A one-dimensional cluster A₂BC with contact forces

The real line holds two bosons A of mass 1, one particle B of mass 4 and one particle C of mass 1. H = Σpᵢ²/2mᵢ + Σgᵢⱼδ(xᵢ − xⱼ) over six pairs (ħ = 1), where g(AA) = −2, g(AB) = −1, g(AC) = −2 and g(BC) = −3. Is A₂BC stable, and where is the bottom E of its spectrum?

Decimal bounds, including those on the margin of stability, are rounded outwards (lower ones down, upper ones up). Percentages come from the printed bounds.

A pair of reduced mass μ has the cusp exp(−κ|x|), with κ = −μg: κ(AA) = 2 × 1/2 = 1, κ(AB) = 1 × 4/5 = 4/5, κ(AC) = 2 × 1/2 = 1 and κ(BC) = 3 × 4/5 = 12/5. So A₂ is bound at −½ × 1 × 2 = −1, AB is bound at −½ × 4/5 × 1 = −2/5, AC is bound at −½ × 1 × 2 = −1 and BC is bound at −½ × 12/5 × 3 = −18/5.

Hall–Post: the internal kinetic energy is the sum of the pairs' relative ones with weights (mᵢ + mⱼ)/7, and each weight divides that pair's energy. That gives E ≥ −1/(2/7) − 2 × (2/5)/(5/7) − 2 × 1/(2/7) − (18/5)/(5/7) = −833/50 = −16.6600.

Barta: E is at least the least Hψ/ψ of any positive ψ. The product ψ of the six cusps cancels every δ, and decays in each gap at the rate a = Σκ of the pairs spanning it. With vᵢ = −∂ᵢ ln ψ/mᵢ, the six orderings up to reflection have
ordering | a | v | Hψ/ψ = −Σ½mv² | probability
AABC | 14/5, 18/5, 22/5 | −14/5, −4/5, −1/5, 22/5 | −98/25 − 8/25 − 2/25 − 242/25 = −14 | 0.1951
AACB | 14/5, 18/5, 4 | −14/5, −4/5, −2/5, 1 | −98/25 − 8/25 − 2/25 − 2 = −158/25 | 0.2146
ABAC | 14/5, 26/5, 22/5 | −14/5, −3/5, 4/5, 22/5 | −98/25 − 18/25 − 8/25 − 242/25 = −366/25 | 0.1350
ABCA | 14/5, 26/5, 14/5 | −14/5, −3/5, 12/5, 14/5 | −98/25 − 18/25 − 72/25 − 98/25 = −286/25 | 0.2122
ACAB | 14/5, 26/5, 4 | −14/5, −12/5, 6/5, 1 | −98/25 − 72/25 − 18/25 − 2 = −238/25 | 0.1486
BAAC | 4, 26/5, 22/5 | −1, −6/5, 4/5, 22/5 | −2 − 18/25 − 8/25 − 242/25 = −318/25 | 0.0945
The least value, in ABAC, proves E ≥ −366/25 = −14.6400. The probabilities go as 1/Πa, and averaging with their unrounded values gives E ≤ −17274/1555 ≤ −11.1086.

The v need not be a gradient. Squaring ∂ᵢ + mᵢvᵢ proves E ≥ −max Σ½mv² whenever the separation speeds of two neighbours, before and after their exchange, add up to at least −2g: 4 for AA, 2 for AB, 4 for AC and 6 for BC. The optimum rounds to this, with v reversed and negated in mirror images.
ordering | v | Σ½mv²
AABC | −2.84, −0.84, −0.02, 3.76 | 11.4552
AACB | −3.45, −1.45, −0.79, 1.43 | 11.40435
ABAC | −2.43, −0.53, 0.65, 3.93 | 11.44795
ABCA | −2.55, −0.7, 2.3, 3.02 | 11.43645
ACAB | −3.33, −2.33, 1.01, 1.16 | 11.46015
BAAC | −1.04, −0.94, 1.06, 4.06 | 11.4086
In ABCA, for instance, AB has 1.85 + 0.15 = 2 with BACA, BC has 3 + 3 = 6 with ACBA and CA has 0.72 + 3.28 = 4 with ABAC. Hence E ≥ −11.46015.

For an upper bound, let the rate in a gap depend freely on the two groups that it separates: a = 2.9 for A–ABC, 4.6 for B–A₂C, 4.1 for C–A₂B, 4 for A₂–BC and 5.2 for AB–AC.
ordering | probability | v | Σ½mv² | contacts Σga
AABC | 0.2033 | −2.9, −1.1, −0.025, 4.1 | 13.22 | −5.8 − 4 − 12.3 = −22.1
AACB | 0.1812 | −2.9, −1.1, −0.6, 1.15 | 7.635 | −5.8 − 8 − 13.8 = −27.6
ABAC | 0.1564 | −2.9, −0.575, 1.1, 4.1 | 13.88 | −2.9 − 5.2 − 8.2 = −16.3
ABCA | 0.2211 | −2.9, −0.575, 2.3, 2.9 | 11.72 | −2.9 − 15.6 − 5.8 = −24.3
ACAB | 0.1394 | −2.9, −2.3, 0.6, 1.15 | 9.675 | −5.8 − 10.4 − 4.6 = −20.8
BAAC | 0.0986 | −1.15, −0.6, 1.1, 4.1 | 11.84 | −4.6 − 10.4 − 8.2 = −23.2
The unrounded entries give E ≤ −11.2566, and sums of 3, 8 and 24 such functions, with identical particles told apart and then symmetrized, give −11.2949, −11.3240 and −11.3319 (0.89 s).

Against E ≤ −11.3319, relative gaps are 47% for Hall–Post, 29% for Barta and 0.94% for the unrounded v, whose bound is −11.4381 (9 ms). Uncertified, the optimum's multipliers (and the trial state) give probability 0.230 (0.228) to ABCA, 0.220 (0.211) to AABC and 0.145 (0.167) to AACB, the trial state's three likeliest orderings, while ⟨δ⟩ is 1.65 (1.65) for AA, 1.82 (1.87) for AB, 1.82 (1.78) for AC and 2.88 (2.84) for BC.

The same bound on the fragments gives thresholds of at least −6.1819 for A + ABC, −23/5 for A₂ + BC, −4 for B + A₂C, at least −2.4020 for C + A₂B and −7/5 for AB + AC. So A₂BC is stable, by at least 5.1500, or about 45% of |E|.